Bounds on the magnetization curve of the spin-1 Heisenberg antiferromagnet on a bond-depleted face-centred cubic lattice, J = (1, 1, 3/4, 2/3)

Spins 1 sit on an infinite face-centred cubic lattice with 2/9 of its bonds removed. Its 3D cell has three sites (A1, A2, B), and A2(1,0,0) is A2 shifted by (1,0,0) cells. Each cell's 14 bonds form four symmetry classes:
class 1, J₁ = 1: A1–A2, A1–A2(1,0,0), A1–A2(0,1,0), A1–A2(1,1,0) (making sheets)
class 2, J₂ = 1: A1–B, A1–B(−1,1,0), A2–B(−1,0,1), A2–B(0,1,1) (making sheets)
class 3, J₃ = 3/4: B–B(1,0,0), B–B(0,1,0) (making sheets)
class 4, J₄ = 2/3: A1–A1(1,0,0), A1–A1(0,1,0), A2–A2(1,0,0), A2–A2(0,1,0) (making sheets)
H = Σ J Sᵢ·Sⱼ − h Σ Sᶻᵢ counts each bond once, with ħ = 1. Bound the ground-state energy per site e at every h ≥ 0, and the field h* at which all spins become polarized.

Decimal bounds and ranges are rounded outwards (lower ends down, upper ends up). Gaps and the trial energy's size come from the rounded bounds.

Let c₁, c₂, c₃, c₄ be the mean of ⟨S·S⟩ over each class, and m that of ⟨Sᶻ⟩, which by site letter is m = (2/3)m(A) + (1/3)m(B). Then e = (4/3)c₁ + (4/3)c₂ + (1/2)c₃ + (8/9)c₄ − hm. A piece with total spin T has Tᶻ ≤ T, so any rising line under its levels, plotted against T, is an operator inequality in Tᶻ. Averaged over the piece's symmetry copies, it holds for these means in any state. S₁, S₂, … are a piece's spins as listed, and a sum of spins shares its letter with its quantum number.

The bond A1–A2 has levels −2, −1, 1 at T = 0, 1, 2, so c₁ ≥ max[−2, 2m(A) − 2, 4m(A) − 3].
The bond A1–B likewise gives c₂ ≥ max[−2, m(A) + m(B) − 2, 2m(A) + 2m(B) − 3].
The bond B–B(1,0,0) likewise gives c₃ ≥ max[−2, 2m(B) − 2, 4m(B) − 3].
The bond A1–A1(1,0,0) likewise gives c₄ ≥ max[−2, 2m(A) − 2, 4m(A) − 3].
(a) On the tetrahedron {A1, A2, A1(0,−1,0), A2(1,0,0)}, T = S₁+S₂+S₃+S₄ gives S₁·S₂ + S₁·S₃ + S₁·S₄ + S₂·S₃ + S₂·S₄ + S₃·S₄ = (1/2)T(T+1) − 4. Its lowest level for each T is −4, −3, −1, 2, 6 at T = 0, 1, 2, 3, 4, and Tᶻ averages to 4m(A). So
  4c₁ + 2c₄ ≥ max[−4, 4m(A) − 4, 8m(A) − 5, 12m(A) − 7, 16m(A) − 10].
(b) On the four-arm star {B, A1, A1(1,−1,0), A2(1,0,−1), A2(0,−1,−1)}, K = S₂+S₃+S₄+S₅ and T = S₁+K give S₁·K = (1/2)T(T+1) − (1/2)K(K+1) − 1. Its lowest level for each T is −2, −3, −4, −5, −1, 4 at T = 0, 1, 2, 3, 4, 5, and Tᶻ averages to 4m(A) + m(B). So
  4c₂ ≥ max[−5, 16m(A) + 4m(B) − 17, 20m(A) + 5m(B) − 21].
(c) On the square {A1, B(−1,0,0), B, B(−1,1,0)} (opposite corners first), K = S₁+S₂, L = S₃+S₄ and T = K+L give K·L = (1/2)T(T+1) − (1/2)L(L+1) − (1/2)K(K+1). Its lowest level for each T is −6, −5, −3, 0, 4 at T = 0, 1, 2, 3, 4, and Tᶻ averages to m(A) + 3m(B). So
  2c₂ + 2c₃ ≥ max[−6, m(A) + 3m(B) − 6, 2m(A) + 6m(B) − 7, 3m(A) + 9m(B) − 9, 4m(A) + 12m(B) − 12].

Minimizing e under these, with c₁ ≤ 1, c₂ ≤ 1, c₃ ≤ 1, c₄ ≤ 1, |m(A)| ≤ 1 and |m(B)| ≤ 1, gives a broken line:
h | optimal c₁, c₂, c₃, c₄ | optimal m(A), m(B) | e ≥
0 to 9/4 | 0, −5/4, −7/4, −2 | 0, 0 | −311/72
9/4 to 16/5 | 0, −5/4, −5/4, −2 | 0, 1/3 | −293/72 − (1/9)h
16/5 to 9/2 | 0, −5/4, −5/4, −3/2 | 1/4, 1/4 | −29/8 − (1/4)h
9/2 to 19/3 | 0, −5/4, −1/2, −3/2 | 1/4, 1/2 | −13/4 − (1/3)h
19/3 to 7 | 1/4, −5/4, −1, −1 | 1/2, 1/4 | −49/18 − (5/12)h
7 to 54/5 | 1/4, −1, −1/2, −1 | 1/2, 1/2 | −77/36 − (1/2)h
54/5 to 47/4 | 1/2, −2/3, −5/6, 0 | 3/4, 5/12 | −23/36 − (23/36)h
47/4 to 66/5 | 1/2, 0, 0, 0 | 3/4, 3/4 | 2/3 − (3/4)h
66/5 to 124/9 | 11/13, 3/13, −3/13, 9/13 | 12/13, 9/13 | 151/78 − (11/13)h
above 124/9 | 1, 1, 1, 1 | 1, 1 | 73/18 − h
As e is concave in h, and its slope is at least −1, only the corners need proof, each by a positive combination of the inequalities. For example:
  h = 0: e = (2/9)c₄ + (2/3)(2c₁ + c₄) + (5/6)c₂ + (1/2)(c₂ + c₃) ≥ −4/9 − 4/3 − 25/24 − 3/2 = −311/72
  h = 7: e = (5/6)(c₂ − m(A) − m(B)) + (1/9)(c₄ − 2m(A)) + (1/9)(c₄ − 4m(A)) + (2/3)(2c₁ + c₄ − 4m(A)) + (1/2)(c₂ + c₃ − m(A) − 3m(B)) ≥ −5/3 − 2/9 − 1/3 − 5/3 − 7/4 = −203/36
  h = 124/9: e = (100/81)(c₂ − 2m(A) − 2m(B)) + (1/2)(c₃ − 4m(B)) + (2/9)(c₄ − 4m(A)) + (2/3)(2c₁ + c₄ − 8m(A)) + (2/81)(4c₂ − 20m(A) − 5m(B)) ≥ −100/27 − 3/2 − 2/3 − 10/3 − 14/27 = −175/18

Trial states give upper bounds. In the cone state the spins have azimuth 0° at A1, 180° at A2, 180° at B, advancing by 180°, 180° and 0° per cell along the axes, and one polar angle θ. So e ≤ −(49/18) sin²θ + (73/18) cos²θ − h cos θ, which is least at cos θ = (9/122)h, up to 1.
State 1 has all spins up: c₁ = 1, c₂ = 1, c₃ = 1, c₄ = 1 and m = 1, so e ≤ 73/18 − h.

The pieces are added one at a time below. Gaps are relative to 2.722, the size of the trial energy at h = 0. The last column is what the inequalities allow once e is at most the trial energy, before that is rounded.
h | e ≥ from bonds | with (a) | with (b) | with (c) | e ≤ | gap | m over its saturated value
0 | −8.112 | −5.445 | −4.445 | −4.320 | −2.722 (cone) | 59% | ≤ 0.42
2 | −8.112 | −5.445 | −4.445 | −4.320 | −2.869 (cone) | 53% | ≤ 0.54
4 | −8.112 | −5.445 | −4.834 | −4.625 | −3.312 (cone) | 48% | ≤ 0.63
6 | −8.112 | −5.667 | −5.500 | −5.250 | −4.050 (cone) | 44% | ≤ 0.72
8 | −8.278 | −6.389 | −6.389 | −6.139 | −5.082 (cone) | 39% | 0.13 to 0.80
10 | −9.056 | −7.389 | −7.389 | −7.139 | −6.410 (cone) | 27% | 0.30 to 0.88
12 | −10.056 | −8.500 | −8.500 | −8.334 | −8.033 (cone) | 11% | 0.47 to 0.95

Above h = 124/9 the lower bound equals the polarized state's energy, so h* ≤ 124/9. The cone is lower than that state up to h = 122/9. So 13.555 ≤ h* ≤ 13.778.